Ground state of 24 particles with the Yukawa repulsion exp(−2r)/r on a sphere under gravity

24 identical classical particles lie on the sphere ρ² + z² = 1, each with the energy U = 2(1 + z) (ρ is the distance from the z axis). Each of the 276 pairs adds v = exp(−2r)/r, with r the straight-line distance. Enclose the lowest energy E₀ over all configurations.

Bounds are rounded outwards (lower ones down, upper ones up). Gaps come from the printed bounds, and shares of the gap are rounded so that they add up.

The tangent in r² at r = 1.44 gives v ≥ 0.1146 − 0.036471r² (rounded outwards). All points lie in a ball of squared radius 1, so Σ_pairs r² ≤ 576, while U ≥ 0, and E₀ ≥ 10.6.

The best of 600 numerical descents (point group C1), with its particles grouped by place on the meridian, and with distances and energies from the unrounded positions:
particles | ρ | z | azimuths φ (°) | nearest r | ΣU | Σv within
3 | 0.76 to 0.85 | 0.53 to 0.64 | 22 164 260 | 0.75 to 0.82 | 9.59 | 0.15
4 | 0.94 to 0.99 | 0.14 to 0.35 | 75 121 205 316 | 0.66 to 0.72 | 9.89 | 0.41
5 | 0.97 to 1 | −0.24 to −0.05 | 0 41 166 243 284 | 0.62 to 0.66 | 8.43 | 0.95
4 | 0.84 to 0.93 | −0.54 to −0.37 | 86 127 208 324 | 0.6 to 0.61 | 4.47 | 0.63
5 | 0.6 to 0.76 | −0.8 to −0.65 | 3 52 166 254 304 | 0.57 to 0.6 | 2.84 | 1.95
1 | 0.481 | −0.877 | 107 | 0.587 | 0.25 | 0
2 | 0.26 to 0.32 | −0.97 to −0.95 | 9 215 | 0.561 | 0.17 | 0.58
Pairs between rows add 27.88. The total, verified and rounded up, gives E₀ ≤ 68.19.

Let K(x, x′) = Σ_m K_m(s, s′) cos m(φ − φ′), s being the place on the meridian. If each K_m is a positive semidefinite form in a few functions of s, then Σ_ij K, with i = j included, is a sum of squares. Subtracting it and sharing the one-body terms among the pairs gives E₀ ≥ 276 min [v − 2K(x, x′) + W(x) + W(x′)] with W = [U − K(x, x)]/23. With functions adapted to the trial configuration above, a semidefinite program picks K at sampled positions, and the minimum is then bounded rigorously on small cells that cover all positions. Its dual, the relaxed optimum, is a pair distribution that no configuration need have. The table gives its (uncertified) particle count and mean z in zones cut midway between the rows above, omitting zones with under 0.01 and merging neighbours whose means nearly coincide. Gaps are relative to 24a|v′(a)| = 25.4, with a = 0.616 the median nearest distance.
functions for m = 0, 1, … | relaxed optimum | lower bound | gap | seconds
5 2 2 1 | 2.05 at 0.69, 0.7 at 0.32, 9.57 at −0.19, 0.14 at −0.49, 11.46 at −0.84, 0.08 at −0.95 | 53.9 | 56% | 6.8
7 4 3 2 1 | 1.54 at 0.63, 2.86 at 0.27, 6.33 at −0.11, 3.86 at −0.5, 5.69 at −0.67, 1.52 at −0.9, 2.2 at −0.95 | 63.24 | 19% | 7.8
9 6 5 4 3 3 1 1 | 2.9 at 0.58, 3.54 at 0.22, 4.97 at −0.17, 5.06 at −0.45, 4.25 at −0.75, 1.59 at −0.87, 1.69 at −0.96 | 66.95 | 4.9% | 5.9
12 9 8 7 6 5 5 4 3 1 1 | 3.62 at 0.54, 2.36 at 0.29, 6.31 at −0.13, 3.63 at −0.47, 4.99 at −0.7, 1.11 at −0.9, 1.98 at −0.95 | 67.96 | 0.91% | 13
13 12 11 10 9 8 7 6 5 4 3 2 1 | 3.33 at 0.56, 3 at 0.26, 5.88 at −0.14, 3.6 at −0.46, 5.08 at −0.7, 1.1 at −0.89, 2.01 at −0.95 | 67.98 | 0.83% | 16

Of the best kernel's gap of 0.21 (with shares from unrounded values), 20% is the trial's Σ_ij K, led by m = 6 (5%) and m = 3 (4%). Passing from sampled positions to whole cells loses 33%, and the rest is pairs above the minimum.

The number n of particles with z > cos(11π/16) ≈ −0.556 is 16 in the trial and 14.90 in the best kernel's relaxed optimum. Adding up the table's zones by their means would give 15.81, but the cut runs through a zone. Once n is fixed, pairs with two, one or no particles there can have separate minima. For n = 16 a new kernel gives 120 × 0.24634 + 128 × 0.24625 + 28 × 0.24622 ≥ 67.97. One more kernel is made for n = 0 to 15 together and one for n = 17 to 24 together (27 s in all), and each n takes the best bound from any kernel, the earlier ones included:
n | E, at least
0 to 21 | 67.98
22 to 24 | 67.99
No value of n is ruled out. In all, 67.98 ≤ E₀ ≤ 68.19, a gap of 0.83% against the tangent's 227%.